Gap of a valence-bond solid of spin 3

An infinite chain repeats the sites A, B, of spins 3, 3. H = Σhᵢ has P(6) on AB and 3P(2) + 2P(3) + P(4) + P(5) + 3P(6) on BA, where P(J) projects two neighbours on total spin J. Bound the bulk gap Δ.

All bounds are rounded outwards (lower ones down, upper ones up). The percentage width comes from the printed bounds, as does the factor after “at least”, which is rounded down.

The ground state Ω has n = 1, 5 spin-½ singlets on AB, BA, which caps J at 5, 1, and is unique by the AKLT argument. With x = Sᵢ·Sᵢ₊₁:
AB: J = 0, 1, 2, 3, 4, 5, 6 has x = −12, −11, −9, −6, −2, 3, 9, so h = (x + 12)(x + 11)(x + 9)(x + 6)(x + 2)(x − 3)/7484400
BA: J = 0, 1, 2, 3, 4, 5, 6 has x = −12, −11, −9, −6, −2, 3, 9, so h = (x + 12)(x + 11)(563x⁴ − 2876x³ − 24717x² + 28026x + 206064)/7484400

Upper bounds. The single mode ΣuᵢSᵢᶻΩ is orthogonal to Ω. Sᵢᶻ raises a bond's total spin J by at most 1, so the bond costs K|uᵢ − uᵢ₊₁|², with K the product of the top J's probability, the mean squared matrix element and the first penalty. Correlations are ⟨SᵢᶻSⱼᶻ⟩ = (Sᵢ+1)(Sⱼ+1)/3 times −n/(n+2) for each bond between.
bond | J: probability | squared element | K | −n/(n+2)
AB | 0: 1/21, 1: 20/147, 2: 10/49, 3: 5/21, 4: 11/49, 5: 22/147 | 5 → 6: 13/22 | 13/147 | −1/3
BA | 0: 3/7, 1: 4/7 | 1 → 2: 5/2 | 30/7 | −5/7
For uᵢ = (−1)ⁱ a cell has energy 2572/147 and squared norm 88/3, so Δ ≤ 643/1078. Optimizing a plane wave that alters Ω's matrix-product tensors on 1, 2 sites (16, 184 parameters, 0.1 s) gives Δ ≤ 0.188, 0.154 at a phase per cell of 0. On 1 site, waves with Sᶻ = 0, 1, 2 give 0.188, 0.188, 1.02.

On three sites the penalized spins of the two bonds overlap by 6j symbols. The lowest sectors of h₁ + h₂ with several states in which both bonds can be penalized:
sites | total spin | bond spins | overlaps | least nonzero level
ABA | 3 | 6 × 2,3,4,5,6 | [[5√65/84,√91/42,3√13/154,√143/924,1/924]] | 0.6213
ABA | 4 | 6 × 2,3,4,5,6 | [[√65/12,√1001/66,√195/66,√55/132,1/132]] | (E − 1)(E − 3)(17424E⁴ − 121968E³ + 263767E² − 189207E + 28314) = 0, E = 0.2008
ABA | 5 | 6 × 2,3,4,5,6 | [[√1430/66,√2002/66,3√10/22,√110/66,1/33]] | 1
ABA | 6 | 6 × 3,4,5,6 | [[√462/33,3√6/11,2√33/33,1/11]] | 1
ABA | 7 | 6 × 4,5,6 | [[2√17/11,√187/22,5/22]] | 1
ABA | 8 | 6 × 5,6 | [[√3/2,1/2]] | 2E² − 10E + 11 = 0, E = (5 − √3)/2
BAB has the same least levels as ABA.
Over all sectors, listed or not, the nonzero levels are at least 0.2007 on ABA and BAB. As H² ≥ Σ(hᵢ + hᵢ₊₁)² − Σhᵢ², and h² is at most its largest weight times h, H² ≥ γH holds with γ, set by BA, equal to 0.2007 + 0.2007 − 3, which is not positive.

Lower bounds. Let εₘ be the least nonzero level of m consecutive terms with open ends. Terms more than 1 apart commute, so their products are ≥ 0, and ‖h‖ ≤ 3. Squaring the block and adding its translates, as Knabe did, then gives Δ ≥ (mεₘ − 3)/(m − 1), which no length below makes positive. More flexibly, a semidefinite program makes Σᵢⱼhᵢhⱼ/(m − |i − j|) − γΣhᵢ/m + Y⊗1 − 1⊗Y ≥ 0 on the block, where Y acts on the excited states of m − 1 terms, within each total spin. Over all translates Y cancels and only distant products are missing, so H² ≥ γH and Δ ≥ γ.
m | largest matrix | εₘ ≥ | its total spin and sites | unknowns in Y | γ | seconds
2 | 7 | 0.2007 | 4, ABA | 6 | fails (≈ −1.0) | 0.07
3 | 33 | 0.1787 | 1, BABA | 188 | fails (≈ −0.019) | 0.5
4 | 189 | 0.1761 | 4, ABABA | 5778 | 0.127 | 50

What mattered at m = 4. Each version of that inequality is limited by a worst block state (uncertified), whose products at distance 0, 1, … add up to about the best γ, in units of its energy. With Y = 0 it has 20, 30, 30, 20% of its energy on successive terms (averaged over degenerate states), whereas Y forces equal shares, on average over where the block starts.
version | % of its energy in the leading parts of h | products by distance | γ
Y = 0 | AB(6): 71, BA(2): 20, BA(3): 7, BA(4): 2, the rest: <1 | 1.468, −1.828, 0.210, 0.005 | none
no products beyond distance 1 | AB(6): 69, BA(2): 20, BA(3): 9, BA(4): 2, the rest: <1 | 1.499, −1.839 | none
full | AB(6): 77, BA(2): 17, BA(3): 5, BA(4): 1, the rest: <1 | 1.390, −1.515, 0.243, 0.009 | 0.127

So 0.127 ≤ Δ ≤ 0.154, a width of 18% of the upper bound. The bound from the best explicit u above is too high by a factor of at least 3.8.